Covering a molecule with small reduced density matrices: 7 electrons in 8 orbitals of the radical [CH3][Ga][Cl] with its C–Ga bond stretched to 2.85 Å

The radical CH₃ClGa (SMILES [CH3][Ga][Cl]), with its C–Ga bond stretched from 2.19 to 2.85 Å. Its heavy atoms lie in the xy plane. Bond lengths in Å: C–H5, C–H6 1.09. We keep 7 electrons in 8 delocalized ROHF/def2-SVP orbitals of the doublet, named by their main parts, and freeze the other 50. Filled in the mean field: 1 = σ(C–H5) + σ(C–H6), 2 = σ(C–H5) − σ(C–H6), 3 = s(Ga). Half filled: 4 = sp(C). Empty: 5 = pz(Ga), 6 = p(Ga), 7 = σ*(C–H5) + σ*(C–H6), 8 = σ*(C–H5) − σ*(C–H6).

H = Σ h_pq E_pq + ½ Σ (pq|rs)(E_pq E_rs − δ_qr E_ps), where E_pq = a_p†a_q + b_p†b_q, and a and b annihilate up and down electrons. Our bounds are for this finite model, defined by these rounded integrals, with h_pq = h_qp, (pq|rs) = (qp|rs) = (rs|pq) and all others zero. Repulsion integrals under 15 were replaced by their mean field. All energies are in millihartree.
h11 = −3119, h22 = −2810, h33 = −1783, h44 = −2532, h55 = −1330, h66 = −1481, h77 = −2093, h88 = −2089, h13 = 67, h14 = −83, h16 = −83, h17 = −299, h25 = −49, h28 = −252, h34 = −299, h36 = 126, h46 = −291, h47 = −7, h67 = −32
(11|11) = 593, (11|22) = 532, (11|33) = 187, (11|44) = 445, (11|55) = 161, (11|66) = 207, (11|77) = 549, (11|88) = 513, (22|22) = 528, (22|33) = 186, (22|44) = 426, (22|55) = 160, (22|66) = 201, (22|77) = 503, (22|88) = 518, (33|33) = 369, (33|44) = 240, (33|55) = 314, (33|66) = 313, (33|77) = 179, (33|88) = 187, (44|44) = 513, (44|55) = 197, (44|66) = 252, (44|77) = 417, (44|88) = 448, (55|55) = 313, (55|66) = 276, (55|77) = 155, (55|88) = 160, (66|66) = 311, (66|77) = 196, (66|88) = 205, (77|77) = 548, (77|88) = 504, (88|88) = 544
(12|12) = 146, (14|14) = 51, (17|17) = 105, (18|18) = 50, (24|24) = 20, (27|27) = 67, (28|28) = 113, (34|34) = 30, (35|35) = 64, (36|36) = 58, (46|46) = 38, (47|47) = 27, (48|48) = 28, (56|56) = 17, (78|78) = 102
(11|13) = −31, (11|16) = 22, (11|17) = 86, (11|25) = 17, (11|28) = 26, (11|34) = 66, (11|36) = −22, (11|46) = 82, (11|67) = 16, (22|13) = −26, (22|16) = 18, (22|17) = 40, (22|25) = 16, (22|28) = 35, (22|34) = 62, (22|36) = −22, (22|46) = 77, (33|13) = 15, (33|14) = 19, (33|28) = 20, (33|34) = −28, (33|46) = −23, (44|14) = 46, (44|16) = 25, (44|17) = 87, (44|28) = 96, (44|34) = 70, (44|36) = −25, (44|46) = 89, (55|34) = −28, (55|46) = −22, (66|14) = 24, (66|17) = 21, (66|28) = 26, (77|13) = −30, (77|14) = −20, (77|16) = 16, (77|17) = 69, (77|25) = 16, (77|34) = 61, (77|36) = −19, (77|46) = 77, (77|47) = −15, (88|13) = −23, (88|16) = 20, (88|17) = 44, (88|25) = 15, (88|28) = 56, (88|34) = 66, (88|36) = −20, (88|46) = 85
(12|18) = −30, (12|27) = −57, (12|48) = 38, (12|78) = 107, (14|28) = 27, (14|47) = 21, (17|28) = 75, (17|34) = 15, (17|46) = 27, (17|47) = −21, (18|24) = 16, (18|27) = 50, (18|78) = −41, (27|48) = −17, (27|78) = −61, (28|34) = 15, (28|46) = 28, (28|47) = −20, (34|36) = −19, (34|46) = 27, (35|45) = −15, (48|78) = 26

We want to raise a lower bound on the energy E of the lowest doublet by treating small clusters of orbitals exactly. Which clusters should they be, and how much does it matter that they agree where they overlap? The variational 2-RDM (two-electron reduced density matrix) lower bound, or bootstrap, is a semidefinite program. Its unknowns are the one- and two-body moments (expectation values), and it minimizes ⟨H⟩ under conditions that the true state meets. The moments that it finds, the minimizer, need not be those of any state. They can be taken real, and averaged over spin rotations and the changes of orbitals' signs that leave H unchanged. For an open shell, averaging over rotations makes the program smaller but the bound weaker. We start with the sum rules ⟨N⟩ = 7, ⟨E_pq N⟩ = 7⟨E_pq⟩ and ⟨S²⟩ = ¾, and with ⟨O†O⟩ ≥ 0 for every O that removes two electrons (the P condition), adds two (Q) or moves one (G). At each step we try several further conditions, and keep the cheapest that gains at least three quarters as much as the best.

For orbital 1, say, α1 = a1†a1, β1 = b1†b1, α1′ = 1 − α1, n1 = E11, m1 = 2 − n1, q1 = n1 − 1, S1 is its spin, and z1, s1 and d1 project on zero, single and double occupation. A configuration lists the number of electrons in each orbital. The upper bound comes from a truncated configuration-interaction (CI) trial state, here multireference CISD (up to two electrons moved from 22210000, 22110100 or 22012000), at −11066.387. Its main configurations, with their weights rounded down, are 22210000 94.0%, 22110100 1.4%, 22012000 1.0%, 22010200 0.68%, 11210011 0.54%, 20210002 0.43%. We build several such states with the help of full CI, which is affordable here, and pick one with a small error. Full CI also guides the search, by showing how much is left to gain. Numbers are computed in floating point unless they are called proved. Proved bounds are rounded outwards. Unproved energies and gains can be off by 1 in their last digit, as we round them so that they add up. Working uses the printed numbers, an expectation value given without working uses the unrounded moments, and a 0 may be a small number rounded.

Step 1. P, Q and G give −11077.971, which leaves a gap of 11.584. We show a few of the moments, rounded, in units of 10⁻⁴. We mostly pick ones that differ a lot from the trial state's, or that a test below depends on.
moment | meaning | trial state | minimizer
d5 | pz(Ga) doubly occupied | 127 | 169
m2m3 | holes in orbital 2 times holes in s(Ga) | 10 | 394
m2n5 | holes in orbital 2 times electrons in pz(Ga) | 5 | 285
m3n5 | holes in s(Ga) times electrons in pz(Ga) | 478 | 656
m3n6 | holes in s(Ga) times electrons in p(Ga) | 450 | 679
S5·S6 | spin correlation of pz(Ga) and p(Ga) | 0 | 23
E71 | an electron from orbital 1 to orbital 7 | −44 | −21
Against the trial state, the minimizer changes the terms of H that move no electrons by +18.60. Among the others, it saves most on moving an electron from orbital 1 to orbital 7 (−3.40), then a pair from orbital 1 to orbital 7 (−2.94), then two electrons from orbitals 1 and 2 to sp(C) and orbital 8 (−2.38).

Erdahl's T1 condition is ⟨O†O + OO†⟩ ≥ 0 for any sum O of products of three annihilators. The three-body terms cancel. T2 is like T1, but for products of a creator followed by two annihilators. The negative eigenvalues of the whole T1 matrix, over spin orbitals, add up to −3092 in those units, with most weight on products of the orbitals 147 (6%), 345 (6%), 148 (4%) and 167 (4%). Those of T2 add up to −14612, led by 3†34 (4%), 3†36 (2%), 1†14 (2%) and 3†16 (2%).

To find the numbered tests, we scan thousands of simple inequalities at the minimizer, and pick a few that it breaks, favouring short ones with a large estimated gain.

(1) The spin of p(Ga) can couple to pz(Ga) only while that holds one electron, and S5·S6 is −¾ in a singlet and ¼ in a triplet. So S5·S6 ≤ ¼ s5.
⟨¼ s5 − S5·S6⟩ = ¼(10) − 23 = −20.5, which is impossible. The trial state gives 0.

(2) An odd number of electrons in s(Ga), sp(C), pz(Ga) and p(Ga) leaves a net spin. With Y = m3 − q4 − n5 − n6 and T = S3 + S4 − S5 + S6, Y + 2Tz is odd, so its square is at least 1, and averaging over rotations gives 3Y² + 4T² ≥ 3.
⟨Y²⟩ = ⟨1 + m3 + n5 + n6 + 2 z3 − s4 + 2 d5 + 2 d6 − 2 m3q4 − 2 m3n5 − 2 m3n6 + 2 q4n5 + 2 q4n6 + 2 n5n6⟩ = 10000 + 687 + 348 + 460 + 2(282) − 9761 + 2(169) + 2(109) − 2(50) − 2(656) − 2(679) + 2(−103) + 2(−42) + 2(126) = 46
⟨T²⟩ = ⟨¾ s3 + ¾ s4 + ¾ s5 + ¾ s6 + 2 S3·S4 − 2 S3·S5 + 2 S3·S6 − 2 S4·S5 + 2 S4·S6 − 2 S5·S6⟩ = ¾(122) + ¾(9761) + ¾(10) + ¾(243) + 2(−111) − 2(4) + 2(45) − 2(32) + 2(−119) − 2(23) = 7114
⟨3Y² + 4T² − 3⟩ = 3(46) + 4(7114) − 30000 = −1406, which is impossible. The trial state gives 6.5.

We can ask that a few orbitals have a positive reduced density matrix, with only the electron numbers and spins that the other orbitals can complete. Its higher moments are new unknowns, shared with any other condition on those orbitals.
A condition's cost is its number of Lagrange multipliers: one for an equation or inequality, and r(r + 1)/2 for each spin block with r rows, which makes 6304 for P, Q and G. Its least eigenvalue is that of its matrix at the current minimizer, in the moments' units, with a row for each distinct product of operators. Its gain is the rise in the bound when we add it and solve again. A density matrix has a row for each allowed state. Higher moments are chosen to make the least eigenvalue as large as possible, even where kept conditions share them.
We rank the small sets of orbitals by an estimate of their gain, and try the leading ones and a few others. Once we have kept two sets of four orbitals, we rank only sets of three, and try a set of four only if a test points to it or it was a runner-up in the last step.
condition | cost | least eigenvalue | gain
density matrix of {5,6} | 15 | −10 | 0.137
density matrix of {1,2,7} | 105 | −1.7 | 0.566
density matrix of {1,4,7} | 105 | −2.5 | 0.534
density matrix of {2,3,4} | 105 | −3.7 | 0.232
density matrix of {3,4,6} | 105 | −7.5 | 1.319
density matrix of {1,2,4,7} | 944 | −1.1 | 2.786
density matrix of {3,4,5,6} | 944 | −2.2 | 2.137
We keep the density matrix of {1,2,4,7}, and the gap falls to 8.798.

T2′ extends T2 by letting each of its two squares add its own single annihilators, on any of the same orbitals, to O. Braces limit O to some orbitals. Doublet or quartet limits O to that spin. An independent density matrix keeps its higher moments to itself, which matters only if it has two or more orbitals in common with another. Three-positivity is ⟨O†O⟩ ≥ 0 for every O with terms of degree one and three, with the three-body moments as new unknowns.
How much of that density matrix was needed? Each of these follows from it, and is tried in its place.
condition | cost | least eigenvalue | gain | part of its gain
T1 on {1,2,4,7} | 220 | −33 | 0.514 | 18%
quartet T2 on {1,2,4,7} | 300 | −35 | 0.489 | 18%
density matrices of {1,2,4}, {1,2,7}, {1,4,7} and {2,4,7} | 420 | −3.4 | 1.520 | 55%
independent density matrices of {1,2,4}, {1,2,7}, {1,4,7} and {2,4,7} | 420 | – | 1.281 | 46%
T2′ on {1,2,4,7} | 2928 | −70 | 1.786 | 64%
T1 on {1,2,4,7} plus T2′ on {1,2,4,7} | 3148 | – | 1.789 | 64%
three-positivity on {1,2,4,7} | 5732 | −62 | 2.390 | 86%

Step 2.
moment | meaning | trial state | minimizer
d5 | pz(Ga) doubly occupied | 127 | 165
z3 | s(Ga) empty | 192 | 274
m2m3 | holes in orbital 2 times holes in s(Ga) | 10 | 339
m3n8 | holes in s(Ga) times electrons in orbital 8 | 9 | 385
E82² | a pair from orbital 2 to orbital 8 | −1320 | −1516

(3) The spin of p(Ga) can couple to s(Ga) only while that holds one electron. So S3·S6 ≤ ¼ s3.
⟨¼ s3 − S3·S6⟩ = ¼(122) − 44 = −13.5, which is impossible. The trial state gives 13.6.

(4) An odd number of electrons in p(Ga) leaves a net spin. With Y = n6 − 1 and T = 2 S5 − S6, Y + 2Tz is odd, so 3Y² + 4T² ≥ 3.
⟨Y²⟩ = ⟨1 − n6 + 2 d6⟩ = 10000 − 452 + 2(103) = 9754
⟨T²⟩ = ⟨3 s5 + ¾ s6 − 4 S5·S6⟩ = 3(9) + ¾(245) − 4(23) ≈ 119
⟨3Y² + 4T² − 3⟩ = 3(9754) + 4(119) − 30000 = −262, which is impossible. The trial state gives 1.

condition | cost | least eigenvalue | gain
density matrix of {3,6} | 15 | −8.4 | 0.104
density matrix of {5,6} | 15 | −10 | 0.133
density matrix of {3,4,6} | 105 | −6.9 | 1.424
density matrix of {3,5,6} | 105 | −3.2 | 0.636
density matrix of {4,5,6} | 105 | −4.0 | 0.235
density matrix of {3,4,5,6} | 944 | −2.0 | 2.181
density matrix of {3,4,6,8} | 944 | −1.7 | 1.525
We keep the density matrix of {3,4,5,6}, and the gap falls to 6.617.

Step 3.
moment | meaning | trial state | minimizer
m1m3 | holes in orbital 1 times holes in s(Ga) | 8 | 311
m2n8 | holes in orbital 2 times electrons in orbital 8 | 255 | 358
m3n8 | holes in s(Ga) times electrons in orbital 8 | 9 | 295
n7n8 | electrons in orbital 7 times electrons in orbital 8 | 60 | 146
E82² | a pair from orbital 2 to orbital 8 | −1320 | −1483

The negative eigenvalues of T1 add up to −1708, led by 128 (5%), 338 (5%), 248 (5%) and 168 (4%). Those of T2 add up to −9268, led by 3†16 (3%), 5†38 (2%), 6†37 (2%) and 8†28 (2%).

(5) This tests the amplitude for moving a pair from orbital 7 to orbital 8 with the T2 operators u = b7†a2a8, v = b8†a2a7 and w = b8†a1a8, writing (u,v) for ⟨u†v + vu†⟩.
(u,u) = ⟨α2β7′α8 + α2′β7α8′⟩ = ⟨½ n8 + ¼ m2n7 − ¼ m2n8 − ¼ n7n8 + ⅓ S2·S7 + ⅓ S2·S8 + ⅓ S7·S8⟩ = ½(217) + ¼(185) − ¼(358) − ¼(146) + ⅓(6) + ⅓(−24) + ⅓(−44) ≈ 8.1
(v,v) = ⟨α2α7β8′ + α2′α7′β8⟩ = ⟨½ n7 − ¼ m2n7 + ¼ m2n8 − ¼ n7n8 + ⅓ S2·S7 + ⅓ S2·S8 + ⅓ S7·S8⟩ = ½(207) − ¼(185) + ¼(358) − ¼(146) + ⅓(6) + ⅓(−24) + ⅓(−44) ≈ 90
(w,w) = ⟨α1α8β8′ + α1′α8′β8⟩ = ⟨½ n8 − d8 + ⅔ S1·S8⟩ = ½(217) − 73 + ⅔(16) ≈ 46
(u,v) = ⟨−a8†b8†b7a7⟩ = ⟨−½ E87²⟩ = −½(90) = −45
(u,w) = ⟨−a2†b8†b7a1⟩ = ⟨−⅓ E21E87 − ⅙ E81E27⟩ = −⅓(−83) − ⅙(28) = 23
(v,w) = ⟨a1†a8†a7a2⟩ = ⟨⅙ E12E87 − ⅙ E82E17⟩ = ⅙(−217) − ⅙(160) ≈ −63
For O = 3u + 2v + w, (O,O) = 9(8.1) + 4(90) + 46 + 12(−45) + 6(23) + 4(−63) ≈ −175, which is impossible. The trial state gives 48.

condition | cost | least eigenvalue | gain if independent | gain
density matrix of {1,3,6} | 105 | −2.7 | 0.057 | 0.060
density matrix of {2,7,8} | 105 | −0.98 | 0.361 | 0.541
density matrix of {4,7,8} | 105 | −2.3 | 0.052 | 0.057
density matrix of {1,2,7,8} | 944 | −0.52 | 1.373 | 1.920
density matrix of {3,4,6,8} | 944 | −0.53 | 0.072 | 0.083
The last addition has cut the gain of the density matrix of {3,4,6,8} from 1.525 to 0.083. We keep the density matrix of {1,2,7,8}, and the gap falls to 4.697.

Step 4.
moment | meaning | trial state | minimizer
m1m3 | holes in orbital 1 times holes in s(Ga) | 8 | 238
S1·S3 | spin correlation of orbital 1 and s(Ga) | 0 | −59
S1·S6 | spin correlation of orbital 1 and p(Ga) | 0 | −54
E63² | a pair from s(Ga) to p(Ga) | −1602 | −1822
E71² | a pair from orbital 1 to orbital 7 | −1015 | −1128
Against the trial state, the minimizer changes the terms of H that move no electrons by +10.07. Among the others, it saves most on moving a pair from s(Ga) to p(Ga) (−1.28), then a pair from orbital 1 to orbital 7 (−1.19), then a pair from orbital 2 to orbital 8 (−1.15).

(6) The spin of orbital 1 can't pair fully with orbital 2, s(Ga) and p(Ga) at once. They have spin j ≤ 3/2, and its product with a spin ½ is at least −(j + 1)/2. So S1·(S2 + S3 + S6) ≥ −(5/4) s1.
⟨(5/4) s1 + S1·S2 + S1·S3 + S1·S6⟩ = (5/4)(92) + (−50) + (−59) + (−54) = −48, which is impossible. The trial state gives 55.

condition | cost | least eigenvalue | gain if independent | gain
density matrix of {1,2,3} | 105 | −2.0 | 0.018 | 0.021
density matrix of {1,3,6} | 105 | −1.3 | 0.050 | 0.053
density matrix of {1,4,6} | 105 | −1.9 | 0.068 | 0.236
density matrix of {4,7,8} | 105 | −1.7 | 0.037 | 0.048
density matrix of {1,2,3,6} | 944 | −0.55 | 0.132 | 0.138
We keep the density matrix of {1,4,6}, and the gap falls to 4.461.

In one more step we solve with 6 conditions, but the one that we would keep narrows the gap by only 3%. We stop without it.

These four additions cost 2937. Leaving out each addition in turn would lose 2.227, 2.402, 1.962 and 0.236. For comparison, P, Q and G would leave 4.326 with all of T1 at a cost of 15792, or 1.130 with all of T2′ at a cost of 164856.

For the member of the multiplet with Sz = S, which S₊ annihilates, instead of the average over rotations, P, Q and G alone would cost 18200 and leave an energy gap of 6.286.

For the conditions that we kept, the Lagrange multipliers write H as a constant plus terms with nonnegative expectation values (a sum-of-squares certificate, too long to print). Rounding them and the trial state, checking in exact arithmetic and rounding the result outwards proves −11070.848 ≤ E ≤ −11066.386.
Evaluating the certificate in the trial state shows where the remaining gap is, rounded so as to add up: 0.406 in P, 0.339 in Q, 2.549 in G, 0.361 in the density matrix of {1,2,4,7}, 0.261 in the density matrix of {3,4,5,6}, 0.329 in the density matrix of {1,2,7,8} and 0.216 in the density matrix of {1,4,6}. Full CI gives −11067.228, so 0.841 of the gap is the trial state's own error.